Stability against breakup of charges (−1, −1, −2, +2, +2) of masses (10, 10, 10, 1.5, 1)

Five point charges move in continuous three-dimensional space, with H = Σ pᵢ²/2mᵢ + Σᵢ<ⱼ qᵢqⱼ/rᵢⱼ and ħ = 1. Particles 1 to 5 have charges −1, −1, −2, +2, +2 and masses 10, 10, 10, 1.5, 1. E is the bottom of the spectrum, at zero total momentum, with identical particles symmetric in space. Labels such as 14 name groups of particles. Is there a bound state, and by how much?

All bounds are rounded outwards (lower ones down, upper ones up), with T rounded up. Percentages come from the printed numbers and, except the first trial function's, are rounded down.

By the HVZ theorem the continuum starts at the lowest breakup into two fragments. A trial energy proves binding only against lower bounds on those. A fragment with no attraction counts as 0, and a pair with attraction −g/r and ν = 1/mᵢ + 1/mⱼ has −g²/(2ν). Triples are bounded below by a verified local energy (Barta) or by their pairs, and quadruples by a splitting into triples. Upper bounds come from Gaussians or from their own breakups. Rounded outwards:
14, 24: g = 2, ν = 23/30, energy [−2.6087, −2.6086]
15, 25: g = 2, ν = 1.1, energy [−1.8182, −1.8181]
34: g = 4, ν = 23/30, energy [−10.4348, −10.4347]
35: g = 4, ν = 1.1, energy [−7.2728, −7.2727]
124: [−4.2197, −4.2130], at least 61% below its pair 14
125: [−3.0179, −3.0029], at least 65% below its pair 15
134, 234: [−10.4545, −10.4347], not shown to be below its pair 34
135, 235: [−7.2871, −7.2727], not shown to be below its pair 35
145, 245: [−2.6128, −2.6086], not shown to be below its pair 14
345: [−10.4520, −10.4347], not shown to be below its pair 34
1234: [−10.4881, −10.4347]
1235: [−7.3257, −7.2727]
1245: [−5.9819, −4.4268]
1345, 2345: [−14.2445, −12.5222]

The breakups, up to symmetry, are:
fragments | their charges | energy
125 + 34 | 0, 0 | [−13.4527, −13.4376]
1345 + 2 | +1, −1 | [−14.2445, −12.5222]
134 + 25 | −1, +1 | [−12.2727, −12.2528]
124 + 35 | 0, 0 | [−11.4925, −11.4857]
345 + 12 | +2, −2 | [−10.4520, −10.4347]
1234 + 5 | −2, +2 | [−10.4881, −10.4347]
135 + 24 | −1, +1 | [−9.8958, −9.8813]
1235 + 4 | −2, +2 | [−7.3257, −7.2727]
1245 + 3 | +2, −2 | [−5.9819, −4.4268]
145 + 23 | +3, −3 | [−2.6128, −2.6086]
123 + 45 | −4, +4 | 0
The threshold is in [−14.2445, −13.4376]. If the lowest breakup has oppositely charged fragments, their 1/r tail binds them. So it's enough to get below the breakups whose fragments aren't oppositely charged, which lie at or above −13.4527 (125 + 34).

A first trial function is exp(−Σ aᵢⱼrᵢⱼ²), with a₁₄ = a₂₄ = 0.013, a₁₅ = a₂₅ = 0.62, a₃₄ = 7.7, a₃₅ = 0.025 and the rest zero. Its kinetic energy is (3/2)Σaν ≈ (3/2)(2 × 0.013 × 23/30 + 2 × 0.62 × 1.1 + 7.7 × 23/30 + 0.025 × 1.1) ≈ 10.97. Each ⟨1/r⟩ is √(8/(πΩ)), where Ω is the pair's resistance in a network of conductances aᵢⱼ: Ω₁₂ = 3.160, Ω₁₃ = Ω₂₃ = 20.62, Ω₁₄ = Ω₂₄ = 20.62, Ω₁₅ = Ω₂₅ = 1.588, Ω₃₄ = 0.1297, Ω₃₅ = 19.85, Ω₄₅ = 19.85. The potential energy is 0.8977 + 4 × 0.3514 − 4 × 0.3514 − 4 × 1.266 − 4 × 4.431 − 4 × 0.3582 + 4 × 0.3582 ≈ −21.89. The total, about −10.92, is 23% short of −14.2445.

Sums of such Gaussians, symmetrized and with every aᵢⱼ locally optimized as a random search adds terms, under a growing cap on their widths, give in ball arithmetic the upper bounds U. Margins are relative, and rounded down.
Gaussians | U | margin below −14.2445 | below −13.4376 (no proof) | seconds
1 | −11.47 | −19.5% | −14.7% | 0.1
4 | −13.21 | −7.27% | −1.70% | 0.5
12 | −13.41 | −5.86% | −0.206% | 1.4
35 | −13.4358 | −5.68% | −0.0134% | 3.1
100 | −13.8631 | −2.68% | 3.16% | 8.3
300 | −13.8782 | −2.58% | 3.27% | 38

U first passes −13.4527 with 100 Gaussians, so the system is bound. But U doesn't get below −14.2445, so no least binding energy is proved. A separate splitting of H into triples gives E ≥ −18.220, so the binding energy is at most 4.79.

In the last trial state (⟨1/r⟩ is rounded so as to raise the energy, and ⟨r⟩ is uncertified):
pairs | qᵢqⱼ | ⟨1/r⟩ | ⟨r⟩ | ⟨r⟩ of the pair alone
12 | +1 | 1.4357 | 0.838 | –
13, 23 | +2 | 1.7353 | 0.713 | –
14, 24 | −2 | 1.8832 | 0.731 | 0.575
15, 25 | −2 | 1.9037 | 0.740 | 0.825
34 | −4 | 4.6554 | 0.336 | 0.288
35 | −4 | 2.2493 | 0.688 | 0.413
45 | +4 | 1.6585 | 0.791 | –
Its potential energy is thus V ≤ −27.755, and its kinetic energy is found to be T ≤ 3.2228/m₁ + 3.2228/m₂ + 14.714/m₃ + 11.872/m₄ + 3.8479/m₅. For other masses the same state, best dilated, gives E ≤ −V²/(4T). That proves binding if it's below each breakup whose fragments don't have opposite charges, since a 1/r tail binds any that do. For a fragment of three or more, lighter particles keep the lower bound, and ones f times as heavy at worst multiply it by f. For example:
change | T | E ≤ | those breakups ≥ | verdict
m₁ × 0.8 | 13.960 | −13.795 | −13.453 (125 + 34) | bound
m₁ × 1.25 | 13.815 | −13.940 | −14.208 (125 + 34) | undecided
m₃ × 0.8 | 14.247 | −13.517 | −13.124 (125 + 34) | bound
m₃ × 1.25 | 13.585 | −14.176 | −13.733 (125 + 34) | bound
m₄ × 0.8 | 15.858 | −12.144 | −11.590 (125 + 34) | bound
m₄ × 1.25 | 12.296 | −15.662 | −15.650 (125 + 34) | bound
m₅ × 0.8 | 14.841 | −12.976 | −13.453 (125 + 34) | undecided
m₅ × 1.25 | 13.109 | −14.691 | −14.208 (125 + 34) | bound
m₁ and m₂ × 0.8 | 14.040 | −13.716 | −13.453 (125 + 34) | bound
m₁ and m₂ × 1.25 | 13.750 | −14.006 | −14.208 (125 + 34) | undecided